Testing ten moments of three boson modes

The a are boson annihilation operators. Does any state have these means?
  (a) ⟨a₁²⟩ = −0.2, ⟨a₃²⟩ = 0, ⟨a₂†a₁⟩ = 0.4, ⟨a₂†a₂⟩ = 0.1, ⟨a₂†a₁³⟩ = 0.1, ⟨a₁†²a₁²⟩ = 0.4, ⟨a₃†²a₁²⟩ = 0, ⟨a₃†²a₃²⟩ = 0.1, ⟨a₂†a₁a₃²⟩ = 0, ⟨a₁†a₂†a₁a₂⟩ = 0.1
  (b) ⟨a₁²⟩ = 0.3, ⟨a₃²⟩ = −0.3, ⟨a₂†a₁⟩ = 0.2, ⟨a₂†a₂⟩ = 0.3, ⟨a₂†a₁³⟩ = −0.2, ⟨a₁†²a₁²⟩ = 0.2, ⟨a₃†²a₁²⟩ = −0.2, ⟨a₃†²a₃²⟩ = 0.2, ⟨a₂†a₁a₃²⟩ = 0, ⟨a₁†a₂†a₁a₂⟩ = 0.05
  (c) ⟨a₁²⟩ = −0.5, ⟨a₃²⟩ = −0.1, ⟨a₂†a₁⟩ = 0, ⟨a₂†a₂⟩ = 0, ⟨a₂†a₁³⟩ = −0.3, ⟨a₁†²a₁²⟩ = 0.6, ⟨a₃†²a₁²⟩ = 0.2, ⟨a₃†²a₃²⟩ = 0.4, ⟨a₂†a₁a₃²⟩ = −0.1, ⟨a₁†a₂†a₁a₂⟩ = 0.2
  (d) ⟨a₁²⟩ = 0.1, ⟨a₃²⟩ = −0.4, ⟨a₂†a₁⟩ = −0.05, ⟨a₂†a₂⟩ = 0.5, ⟨a₂†a₁³⟩ = 0.1, ⟨a₁†²a₁²⟩ = 0.3, ⟨a₃†²a₁²⟩ = 0.1, ⟨a₃†²a₃²⟩ = 0.2, ⟨a₂†a₁a₃²⟩ = −0.2, ⟨a₁†a₂†a₁a₂⟩ = 0.05

(a) For A = x₁ + x₂·a₁†a₂ + x₃·a₁² + x₄·a₃² with real x, every state has ⟨A†A⟩ = xᵀMx ≥ 0. Here Mᵢⱼ is the real part of ⟨Oᵢ†Oⱼ⟩, for the operators O in A. The given means are real, so the adjoint of each operator has the same mean:
  M₁₁ = 1; M₁₂ = ⟨a₂†a₁⟩; M₁₃ = ⟨a₁²⟩; M₁₄ = ⟨a₃²⟩
  M₂₂ = ⟨a₂†a₂⟩ + ⟨a₁†a₂†a₁a₂⟩; M₂₃ = ⟨a₂†a₁³⟩; M₂₄ = ⟨a₂†a₁a₃²⟩
  M₃₃ = ⟨a₁†²a₁²⟩; M₃₄ = ⟨a₃†²a₁²⟩
  M₄₄ = ⟨a₃†²a₃²⟩
With the given numbers, M = [[1, 0.4, −0.2, 0], [0.4, 0.2, 0.1, 0], [−0.2, 0.1, 0.4, 0], [0, 0, 0, 0.1]]. No principal 2 × 2 minor is negative. Completing squares,
  10xᵀMx = x₄² + (1/2)(4x₁ + 2x₂ + x₃)² + 2(x₁ − 2x₃)² − (9/2)x₃².

The squared forms are independent, so a negative coefficient makes xᵀMx negative for some x, and no state has these means. For example, A = 1 + a₁² − 2a₁†a₂ demands 1 − 4⟨a₂†a₁⟩ + 2⟨a₁²⟩ + 4⟨a₂†a₂⟩ − 4⟨a₂†a₁³⟩ + 4⟨a₁†a₂†a₁a₂⟩ + ⟨a₁†²a₁²⟩ ≥ 0, but 1 − 4·0.4 + 2·(−0.2) + 4·0.1 − 4·0.1 + 4·0.1 + 0.4 = −0.2.

(b) With the given numbers, M = [[1, 0.2, 0.3, −0.3], [0.2, 0.35, −0.2, 0], [0.3, −0.2, 0.2, −0.2], [−0.3, 0, −0.2, 0.2]]. Completing squares,
  20xᵀMx = (−3x₁ − 2x₃ + 2x₄)² + (1/11)(11x₁ + 4x₂)² + (1/671)(61x₂ − 44x₃)² − (176/61)x₃².

No state has these means: A = 2a₁² + a₁†a₂ + a₃² demands ⟨a₂†a₂⟩ + 2⟨a₂†a₁a₃²⟩ + 4⟨a₃†²a₁²⟩ + 4⟨a₂†a₁³⟩ + ⟨a₁†a₂†a₁a₂⟩ + 4⟨a₁†²a₁²⟩ + ⟨a₃†²a₃²⟩ ≥ 0, but 0.3 + 4·(−0.2) + 4·(−0.2) + 0.05 + 4·0.2 + 0.2 = −0.25.

(c) With the given numbers, M = [[1, 0, −0.5, −0.1], [0, 0.2, −0.3, −0.1], [−0.5, −0.3, 0.6, 0.2], [−0.1, −0.1, 0.2, 0.4]]. Completing squares,
  10xᵀMx = (1/2)(2x₂ − 3x₃ − x₄)² + (1/6)(−10x₁ + 3x₃ + x₄)² + (2/15)(x₁ + 5x₄)² − (34/5)x₁².

No state has these means: A = 1 + 2a₁² + 2a₁†a₂ demands 1 + 4⟨a₂†a₁⟩ + 4⟨a₁²⟩ + 4⟨a₂†a₂⟩ + 8⟨a₂†a₁³⟩ + 4⟨a₁†a₂†a₁a₂⟩ + 4⟨a₁†²a₁²⟩ ≥ 0, but 1 + 4·(−0.5) + 8·(−0.3) + 4·0.2 + 4·0.6 = −0.2.

(d) With the given numbers, M = [[1, −0.05, 0.1, −0.4], [−0.05, 0.55, 0.1, −0.2], [0.1, 0.1, 0.3, 0.1], [−0.4, −0.2, 0.1, 0.2]]. Completing squares,
  20xᵀMx = (−4x₁ − 2x₂ + x₃ + 2x₄)² + (1/4)(4x₁ − 9x₂ + 6x₃)² − (1/16)(−35x₂ + 8x₃)² + (1013/16)x₂².

No state has these means: A = 1 − a₁² + a₁†a₂ + 2a₃² demands 1 + 2⟨a₂†a₁⟩ − 2⟨a₁²⟩ + ⟨a₂†a₂⟩ + 4⟨a₃²⟩ + 4⟨a₂†a₁a₃²⟩ − 4⟨a₃†²a₁²⟩ − 2⟨a₂†a₁³⟩ + ⟨a₁†a₂†a₁a₂⟩ + ⟨a₁†²a₁²⟩ + 4⟨a₃†²a₃²⟩ ≥ 0, but 1 + 2·(−0.05) − 2·0.1 + 0.5 + 4·(−0.4) + 4·(−0.2) − 4·0.1 − 2·0.1 + 0.05 + 0.3 + 4·0.2 = −0.65.